Counting the bound states of a Hulthén potential with exponential terms

A particle in three dimensions has H = −∇² + V with V = −1/(e^r − 1) − 6e^(−2r) (ħ²/2m = 1). How many levels E₀ < E₁ < … lie below the continuum among s states? Also enclose the highest of them.

Bounds are rounded outwards (lower ones down, upper ones up). Gaps and percentages come from the rounded numbers as printed.

All levels below are those among s states. On u = rψ, with u(0) = 0, H acts as −u″ + Vu. Put z = 1 − e^(−r) ∈ (0, 1), so that z′ = 1 − z and V = −1/z − 5 + 12z − 6z². The continuum starts at 0, which is also the min–max value of any level that doesn't exist.

The Hulthén potential V₀ = −3/z has levels eₙ = −(3 + (n + 1)²)²/(2n + 2)² while (n + 1)² < 3, and a continuum from −3. Since
  z(V − V₀ − 3) = 2 − 8z + 12z² − 6z³ = (1 − z)[6(z − 1/2)² + 1/2] ≥ 0
min–max gives E₁ ≥ −3 + 3 = 0. So there is at most one level among s states.

The state u = z e^(−ar) has ⟨zⁿ⁺¹⟩/⟨zⁿ⟩ = (n + 3)/(2a + n + 3), and kinetic energy a(a + 1). So ⟨H⟩ = a(a + 1) − a − 1 − 5 + 36/(2a + 3) − 36/((a + 2)(2a + 3)), which has a minimum near a = 0.620, and a = 2/3 gives E₀ ≤ 10/9 − 5/3 − 5 + 108/13 − 81/26 = −85/234 < −0.363. That is below 0, so the count among s states is exactly one.

For real W(r), integrating ‖u′ + Wu‖² by parts gives H = A†A + U, with A = d/dr + W and U = V + W′ − W² (it is enough to treat u that vanish near r = 0). As A†A ≥ 0, E₀ ≥ inf U, and a number lies under U if the difference can be written with no negative term. With W = a/z + b, U = −(a² + a)/z² + (−2ab + a − 1)/z − b² − 5 + 12z − 6z², and inf U is largest near a = −1.00 and b = 1.75. For W = 7/4 − 1/z,
  W′ = 1/z² − 1/z and W² = 1/z² − 7/(2z) + 49/16
  U = 3/(2z) − 129/16 + 12z − 6z²
  z(U + 9/16) = 3/2 − 15z/2 + 12z² − 6z³ = 6(1 − z)(z − 1/2)² ≥ 0
so E₀ ≥ −9/16 > −0.563.

So −0.563 ≤ E₀ ≤ −0.363, a gap of 54% of its binding energy. Numerically (uncertified) E₀ ≈ −0.3713. On the same scale the lower bound misses it by 52%, and the upper by 2.2%.